Choosing moments to bound the energy of a C₁₂H₁₀ non-Kekulé diradical with two pentagons in the Hubbard model

The molecule is C₁₂H₁₀, with the SMILES [CH2]C(=C)C1=CC=C2C([CH2])=CC=C12. Its 12 carbons, numbered in that order, have one π orbital each, and the 13 bonds are 1–2–3, 4–5–6–7–8–9, 10–11–12, 2–4, 4–12, 7–12 and 8–10. The Hamiltonian is H = −t Σ hᵢⱼ + U Σ nᵢ↑nᵢ↓, where hᵢⱼ = Σσ (c†ᵢσ cⱼσ + h.c.) hops along a bond. Here t = 1 and U = 8, so energies are in units of t.

E₀ is the lowest energy of this finite lattice model with 12 π electrons. Which of 10 families of constraints raise a lower bound on it most cheaply?

Bounds are rounded outwards (lower ones down, upper ones up). Unless stated otherwise, gaps and percentages come from the printed numbers.

The Hückel levels are −2.464, −1.848, −1.323, −1.086, −0.483, −0.317, 0, 0.450, 1.227, 1.639, 2.025 and 2.181, so 12 free electrons close a shell below a gap of 0.317, at a total of −15.04. With the interaction, the best determinant found, which breaks spin symmetry with |n↑ − n↓| up to 0.97, gives E₀ ≤ −2.956, and a Lanczos vector of spin 0 over 853,776 determinants gives E₀ ≤ −3.896. Their difference, 0.940, serves as the correlation energy.

A ground state makes the matrix ⟨A†B⟩ positive semidefinite for A, B in any list of operators, and has ⟨A†(Σnᵢ − 12)⟩ = 0, so the least ⟨H⟩ under these conditions is a lower bound. The first list has 1, cᵢσ, nᵢ, nᵢ↑nᵢ↓, cᵢ↑cᵢ↓, the spins Sᵢ and their adjoints. Averaging over spin rotations and the symmetry (1↔3) leaves 413 unknown moments, and the bound is −14.621. No state has the optimal moments found. They make atom 2 empty, single and double with probabilities p₀ = 0.000, p₁ = 1.000 and p₂ = 0.000, for which Cauchy–Schwarz limits √(⟨h₁₂⟩² + ⟨h₂₃⟩² + ⟨h₂₄⟩²) to √(8p₁)(√p₀ + √p₂) = 0.00, yet they have √(1.272² + 1.272² + 0.818²) = 1.98.

At atom 2 the equations of motion are
  [c₂↑, H] = −c₁↑ − c₃↑ − c₄↑ + 8n₂↓c₂↑,
  [n₂↓c₂↑, H] = 8n₂↓c₂↑ − (n₂↓c₁↑ − S⁻₂c₁↓ + c†₁↓c₂↑c₂↓) − (n₂↓c₃↑ − S⁻₂c₃↓ + c†₃↓c₂↑c₂↓) − (n₂↓c₄↑ − S⁻₂c₄↓ + c†₄↓c₂↑c₂↓).
They suggest some of these 10 candidates, each taken together with adjoints, spin-rotated images and i ↔ j:
- Hubbard operators: nᵢ↓cᵢ↑ on the 12 atoms
- hops: Σσ c†ᵢσ cⱼσ on the 13 bonds
- singlet pairs: cᵢ↑cⱼ↓ − cᵢ↓cⱼ↑ on the 13 bonds
- spin-dressed electrons: Sᶻᵢcⱼ↑ + S⁻ᵢcⱼ↓ on the 13 bonds
- pair-dressed holes: c†ⱼ↓cᵢ↑cᵢ↓ on the 13 bonds
- exchange operators: Sᵢ·Sⱼ on the 13 bonds
- spin-dressed Hubbard operators: Sᶻᵢ(nⱼ↓ − ½)cⱼ↑ + S⁻ᵢ(nⱼ↑ − ½)cⱼ↓ on the 13 bonds
- distant spin dressings: Sᶻᵢcₖ↑ + S⁻ᵢcₖ↓ on the 19 pairs i, k two bonds apart
- distant charge dressings: nᵢcₖ↑ on the 19 pairs i, k two bonds apart
- three-site density matrices: ρ ⪰ 0 on the 19 connected triples

Each round tries every candidate left. The table gives the share of the remaining gap that it closes, and in brackets the moments that it adds. Of those that close at least 2% and a third of the round's largest share, the best per added moment is kept. A row ends when its family is kept, and too large means over 3500 moments. Nothing tried in round 5 reaches 2%, so we stop there. Figures for sets whose bounds aren't printed use unrounded values.

candidate | round 1 | round 2 | round 3 | round 4 | round 5
Hubbard operators | 86% (167)
hops | 64% (376) | 0% (352) | <0.1% (352) | 0.4% (246) | <0.1% (246)
singlet pairs | 69% (200) | 0% (176) | 0% (176) | 0.4% (123) | <0.1% (123)
spin-dressed electrons | 0% (504) | 57% (686)
pair-dressed holes | 57% (475) | 4% (669) | 1% (1078) | 6% (884) | too large
exchange operators | 0% (285) | 0% (285) | <0.1% (285) | 0% (197) | 0% (197)
spin-dressed Hubbard operators | 0% (574) | 44% (686) | 15% (1008) | 25% (884)
distant spin dressings | 0% (910) | 20% (1148) | 51% (1746) | too large | too large
distant charge dressings | 3% (897) | 1% (1135) | 1% (1820) | too large | too large
three-site density matrices | 82% (1287) | 22% (1198) | 30% (1004)

round | added | moments | largest block | seconds for the kept set | E₀ ≥ | gap/correlation energy
1 | Hubbard operators | 580 | 22 | 0.4 | −5.440 | 164%
2 | spin-dressed electrons | 1266 | 46 | 2.0 | −4.556 | 70%
3 | three-site density matrices | 2270 | 46 | 11 | −4.358 | 49%
4 | spin-dressed Hubbard operators | 3154 | 70 | 23 | −4.244 | 37%

The spin-dressed electrons work together with the Hubbard operators: they raise the bound by under 0.001 in round 1, but by 0.884 in round 2. Once the Hubbard operators are in, the gain from three-site density matrices falls from 8.766 to 0.346. Leaving one family out of the final set multiplies its gap by 2.8 (Hubbard operators), 1.77 (spin-dressed electrons), 1.61 (three-site density matrices) and 1.33 (spin-dressed Hubbard operators).

Here are some uncertified moments of the optima found, beside the symmetry-averaged trial state's. Spin correlations are left out where the energy needn't fix them yet.

moment | round 1 | round 2 | round 4 | trial state
⟨n₄⟩ | 1.000 | 1.000 | 1.000 | 1.002
⟨n₅⟩ | 1.000 | 1.000 | 1.001 | 0.999
⟨n₆⟩ | 1.000 | 0.999 | 1.001 | 1.001
⟨n₇⟩ | 1.000 | 1.001 | 1.001 | 0.999
⟨n₈⟩ | 1.000 | 1.000 | 0.999 | 1.001
⟨n₁↑n₁↓⟩ | 0.021 | 0.021 | 0.020 | 0.020
⟨n₂↑n₂↓⟩ | 0.058 | 0.053 | 0.051 | 0.049
⟨n₄↑n₄↓⟩ | 0.052 | 0.051 | 0.050 | 0.049
⟨n₅↑n₅↓⟩ | 0.040 | 0.039 | 0.039 | 0.033
⟨n₆↑n₆↓⟩ | 0.040 | 0.039 | 0.039 | 0.038
⟨n₇↑n₇↓⟩ | 0.053 | 0.051 | 0.051 | 0.043
⟨n₈↑n₈↓⟩ | 0.056 | 0.052 | 0.050 | 0.049
⟨h₁₂⟩ | 0.768 | 0.676 | 0.633 | 0.643
⟨h₂₄⟩ | 0.660 | 0.575 | 0.514 | 0.451
⟨h₄₅⟩ | 0.722 | 0.653 | 0.643 | 0.620
⟨h₄,₁₂⟩ | 0.676 | 0.604 | 0.594 | 0.578
⟨h₅₆⟩ | 0.771 | 0.690 | 0.661 | 0.493
⟨h₆₇⟩ | 0.721 | 0.662 | 0.649 | 0.756
⟨h₇₈⟩ | 0.664 | 0.573 | 0.524 | 0.477
⟨S₁·S₂⟩ | – | −0.470 | −0.410 | −0.425
⟨S₂·S₄⟩ | – | −0.358 | −0.263 | −0.212
⟨S₄·S₅⟩ | – | −0.438 | −0.422 | −0.391
⟨S₄·S₁₂⟩ | – | −0.373 | −0.359 | −0.340
⟨S₅·S₆⟩ | – | −0.474 | −0.444 | −0.264
⟨S₆·S₇⟩ | – | −0.435 | −0.423 | −0.530

With the multipliers checked in interval arithmetic, the families kept give −4.244 ≤ E₀ ≤ −3.896. For other values of U, here is the bracket with the first list and Hubbard operators, and the share of it that one more family closes.

U | 1 | 2 | 4 | 16
E₀ ≤ | −12.116 | −9.862 | −6.791 | −2.029
E₀ ≥ | −12.554 | −10.805 | −8.300 | −3.075
hops | 0% | 0% | 0% | 0%
singlet pairs | 0% | 0% | 0% | 0%
spin-dressed electrons | 55% | 52% | 53% | 63%
pair-dressed holes | 7% | 6% | 6% | 2%
exchange operators | 0% | 0% | 0% | 0%
spin-dressed Hubbard operators | 7% | 12% | 22% | 61%
distant spin dressings | 48% | 38% | 29% | 11%
distant charge dressings | 15% | 9% | 5% | 0.3%
three-site density matrices | 25% | 17% | 18% | 27%